9 to 27 fermions held together by a logarithmic potential in two dimensions

N identical fermions move in the two-dimensional continuum at zero total momentum, with H = Σpᵢ²/2m + Σv(rᵢⱼ) over all pairs and v(r) = ln r. Units are ħ = m = 1. They have three spin states. Bound the bottom E of the spectrum when these hold 4 + 4 + 1, 6 + 6 + 3 or 15 + 7 + 5 particles.

Bounds are rounded outwards (lower ones down, upper ones up), with each boson energy in the summary rounded up. Gaps come from the printed numbers.

Pairs. At zero total momentum H is the sum over pairs of ap² + v with a = 2/N (Hall–Post), so an even pair is above that operator's lowest even level, and an odd pair above its lowest odd one. Even pairs outnumber odd ones by at most Σ(column − row) over the Young diagram whose columns are the spin populations.
Stars. H is also half the sum, over each choice of a central particle, of the others moving independently around it in ap² + v with a = 1/(N − 1) (Lévy-Leblond). They must fill its levels by Pauli's rule. Let Fₙ be the sum of the lowest n states; labels such as 1p count the levels within a partial wave. A spin state with n particles then contributes [(N − n)Fₙ + nFₙ₋₁]/2.
Upper bounds come from determinants of oscillator orbitals, the lowest being exp(−r²/2s), filled in the order x, y, xx, xy, …. With Q quanta, their internal kinetic energy is (Q + (N − 1))/2s, and their potential energy is a sum of Talmi integrals Iₖ, the means of v in the densities r²ᵏ exp(−r²/2s). As v is concave in r², any tangent α + λr² lies above it, and that solvable problem bounds E from the same side (envelope theory).

N = 4 + 4 + 1. At a = 2/9 the even and odd levels are at least −0.2256 and 0.6341. The diagram gives −6, so at least 21 of the 36 pairs are odd, and E ≥ 15 × (−0.2256) + 21 × 0.6341 ≥ 9.93. At a = 1/8 the lowest states are at or above −0.5133 (1s), 0.3464 (1p ×2) and 0.6215 (2s), so E ≥ 5 F₄ + 4 F₃ + 4 F₁ = 5 × 0.8010 + 4 × 0.1795 + 4 × (−0.5133) ≥ 2.66. The determinant has Q = 8 and ⟨H⟩ = 8/s + (793/64)I₀ + (295/16)I₁ − (13/32)I₂ + (63/16)I₃ + (105/64)I₄. At s = 0.444, I₀, I₁, … ≈ −0.34800, 0.15200, 0.40200, 0.56867, 0.69367, so ⟨H⟩ ≈ 18.018 + 1.704 and E ≤ 19.73. The tangent at r = 1.33 has α ≈ −0.2148 and λ ≈ 0.2827, so E ≤ 36α + 16√(18λ) ≤ 28.36.

N = 6 + 6 + 3. At a = 2/15 the even and odd levels are at least −0.4810 and 0.3787. The diagram gives −21, so at least 63 of the 105 pairs are odd, and E ≥ 42 × (−0.4810) + 63 × 0.3787 ≥ 3.65. At a = 1/14 the lowest states are at or above −0.7931 (1s), 0.0666 (1p ×2), 0.3417 (2s) and 0.5248 (1d ×2), so E ≥ 9 F₆ + 6 F₅ + 6 F₃ + 1.5 F₂ = 9 × 0.7314 + 6 × 0.2066 + 6 × (−0.6599) + 1.5 × (−0.7265) ≥ 2.77. The determinant has Q = 18 and ⟨H⟩ = 16/s + 30I₀ + 51I₁ − 6I₂ + 24I₃ + 6I₄. At s = 0.305, I₀, I₁, … ≈ −0.53576, −0.035756, 0.21424, 0.38091, 0.50591, so ⟨H⟩ ≈ 52.46 − 7.00 and E ≤ 45.46. The tangent at r = 1.18 has α ≈ −0.3345 and λ ≈ 0.3591, so E ≤ 105α + 32√(30λ) ≤ 69.91.

N = 15 + 7 + 5. At a = 2/27 the even and odd levels are at least −0.7749 and 0.0848. The diagram gives −119, so at least 235 of the 351 pairs are odd, and E ≥ 116 × (−0.7749) + 235 × 0.0848 ≥ −70.0. At a = 1/26 the lowest states are at or above −1.1026 (1s), −0.2429 (1p ×2), 0.0322 (2s), 0.2153 (1d ×2), 0.3804 (2p ×2), 0.5287 (1f ×2), 0.5481 (3s), 0.6468 (2d ×2) and 0.7652 (3p ×2), so E ≥ 6 F₁₅ + 7.5 F₁₄ + 10 F₇ + 3.5 F₆ + 11 F₅ + 2.5 F₄ = 6 × 4.0647 + 7.5 × 3.2995 + 10 × (−0.7452) + 3.5 × (−1.1256) + 11 × (−1.3409) + 2.5 × (−1.5562) ≥ 19.1. The determinant has Q = 57 and ⟨H⟩ = 41.5/s + ⟨V⟩. At s = 0.236, ⟨H⟩ ≈ 175.85 − 11.73 and E ≤ 164.2. The tangent at r = 1.23 has α ≈ −0.2930 and λ ≈ 0.3305, so E ≤ 351α + 83√(54λ) ≤ 247.8.

Summary. The first bound puts every pair in the even level. The gap is between the best lower bound and the upper one, relative to the trial state's kinetic energy.
N | no Pauli rule | parity | stars | upper bound | gap
4 + 4 + 1 | −8.13 | 9.93 | 2.66 | 19.73 | 54% (parity)
6 + 6 + 3 | −50.51 | 3.65 | 2.77 | 45.46 | 80% (parity)
15 + 7 + 5 | −272.0 | −70.0 | 19.1 | 164.2 | 83% (stars)
Subtracting the energy of a Gaussian state of as many bosons proves that antisymmetry costs at least 9.93 + 6.98 = 16.91 for N = 9, 3.65 + 47.19 = 50.84 for N = 15 and 19.1 + 260.9 = 280.0 for N = 27.